Four spin-polarized electrons on Haldane's sphere at 2l = 12 with Coulomb repulsion in the n = 1 level

N = 4 spin-polarized electrons share the 13 orbitals of one Landau level on a sphere, a finite shell with l = 6. That is the value 2l = (7/2) N − 2 of Jain's ν = 2/7 state. With n_m the number of pairs of angular momentum 2l − m (m odd), and Haldane's pseudopotentials V_m as coefficients,
H = 0.5194 n₁ + 0.4209 n₃ + 0.3243 n₅ + 0.2848 n₇ + 0.2649 n₉ + 0.2555 n₁₁.
These are the rounded values for 1/r (in units of e²/εℓ) in the n = 1 Landau level, with r the chord in magnetic lengths ℓ and radius √5. There is no neutralizing background. Bound the ground-state energy E.

Bounds are rounded outwards (lower ones down, upper ones up), and the certificate's constant down. Gaps come from the printed numbers.

The 6 numbers n_m ≥ 0 sum to 6. Spread evenly over the pair states they give 2.3509, the mean energy of all 715 states. The occupations 1000000111000 of the L_z orbitals give E ≤ 2.1260. An unrestricted determinant (40 ms) gives E ≤ 2.0788. The best vector in 43 occupation states (20 ms) gives E ≤ 2.0013. Gaps to the best upper bound are given as shares of the 0.3496 gained below that mean.

Minimizing ⟨H⟩ over mean n_m, under conditions that every state obeys, bounds E from below. The rank-k density multipole has the square G_k = 4 + 2 Σ R_k(m) n_m ≥ 0, where the 6j symbol in R_k(m) = 13(−1)^m{6 6 12−m; 6 6 k} makes it a polynomial in x = (12 − m)(13 − m)/84 − 1: R₁ = x, R₂ = (84 x² + x − 28)/55.
With G₁ alone, the minimum 1.9458 has n₅ = 6, where R₁ ≈ −0.333 and G₁ = 0. Dually, with rounded multipliers, every V_m ≥ 0.3668 + 0.1276 R₁, and Σ R_k n_m ≥ −2, so E ≥ 6·0.3668 − 2·0.1276 ≥ 1.9456.
With G₁ and G₂ alone, the minimum 1.9491 has n₁ ≈ 0.0340, n₅ ≈ 5.92 and n₁₁ ≈ 0.0479, where R₂ ≈ 0, −0.345, 0.929 and G₁ = G₂ = 0. Dually, again with rounded multipliers, every V_m ≥ 0.4061 + 0.1981 R₁ + 0.0460 R₂, so E ≥ 6·0.4061 − 2·0.2441 ≥ 1.9484.
With G₁, …, G₅ alone, the minimum 1.9541 has n₃ ≈ 0.186, n₅ ≈ 5.57 and n₇ ≈ 0.243, where R₅ ≈ 0.263, −0.377, 0.211 and G₁ = G₅ = 0.
With G₁, …, G₁₀ alone, the minimum 1.9574 has n₁ ≈ 0.135, n₃ ≈ 0.0203, n₅ ≈ 5.42 and n₇ ≈ 0.422, where R₉ ≈ −0.006, −0.139, −0.389, 0.263 and G₁ = G₅ = G₉ = 0.
Each row gives the bound, and the multipole that its minimum violates most, both from unrounded n_m.
conditions | E ≥ | gap | worst multipole | time
G_k, k ≤ 1 | 1.9458 | 16% | G₉ = −0.66 | <1 ms
G_k, k ≤ 2 | 1.9491 | 15% | G₉ = −0.59 | <1 ms
G_k, k ≤ 3 | 1.9491 | 15% | G₉ = −0.59 | <1 ms
G_k, k ≤ 4 | 1.9491 | 15% | G₉ = −0.59 | <1 ms
G_k, k ≤ 5 | 1.9541 | 14% | G₉ = −0.25 | <1 ms
G_k, k ≤ 6 | 1.9541 | 14% | G₉ = −0.25 | <1 ms
G_k, k ≤ 8 | 1.9541 | 14% | G₉ = −0.25 | <1 ms
G_k, k ≤ 10 | 1.9574 | 13% | all ≥ 0 | 1 ms
Onsager's choice, subtracting the potential's own multipole expansion, gives 1.3532 (gap 185%).

A rounded certificate for the full linear program subtracts
0.102 G₁ + 0.006 G₅ + 0.013 G₉
from H, leaving the constant −0.48400 and pair energies ≥ 0.40657. So E ≥ 6·0.40657 − 0.48400 ≥ 1.9554. The best trial state's excess of 0.0459 over that sits, by unrounded values, in G₉ (45%), G₅ (35%) and n₉ (15%), with the other 5% in smaller terms. The unrounded certificate, which isn't printed, proves the stronger 1.9574.

For cubic O, O†O + OO† has no three-body part, so it constrains the n_m too. Its positivity for O = a†a†a† (T1: 13 blocks up to 2×2, 20 ms) leaves the bound as it is. Adding O = a†a†a (T2: 17 blocks up to 6×6, 30 ms) gives 1.9936 (gap 2.2%). In all, 1.9936 ≤ E ≤ 2.0013, with the lower bound from the run with T2, whose own certificate isn't printed.

The mean n_m at each optimum, and the structure factor from all the unrounded n_m (uncertified):
m | x | spread evenly | linear program | + T1, T2 | best trial
1 | 0.57 | 1.77 | 0.14 | 0.21 | 0.003
3 | 0.07 | 1.46 | 0.02 | 0.64 | 1.19
5 | −0.33 | 1.15 | 5.42 | 3.87 | 3.40
7 | −0.64 | 0.85 | 0.42 | 1.00 | 1.18
9 | −0.86 | 0.54 | 0 | 0.27 | 0.20
11 | −0.98 | 0.23 | 0 | 0.00 | 0.02
G_k/4 for k = 1, …, 12, linear program: 0, 0.08, 2.15, 1.05, 0, 1.23, 1.84, 0.83, 0, 0.18, 0.69, 0.95.
+ T1, T2: 0.00, 0.31, 1.83, 0.96, 0.46, 1.10, 1.40, 0.81, 0.31, 0.34, 0.59, 0.88.
Best trial: 0.00, 0.25, 1.77, 1.06, 0.67, 1.09, 1.16, 0.78, 0.40, 0.35, 0.60, 0.88.

Adding ⟨H⟩ ≤ 2.0014 (just above the upper bound) and extremizing each quantity proves that every ground state has ⟨n₁⟩ ≤ 0.63, 0.05 ≤ ⟨n₃⟩ ≤ 1.23, 6.73 ≤ ⟨G₃⟩ ≤ 7.34 and G₁ ≤ 0.0877. As L(L + 1) = 42 G₁ and no level has L = 1, its angular momentum is L = 0, out of a possible 18.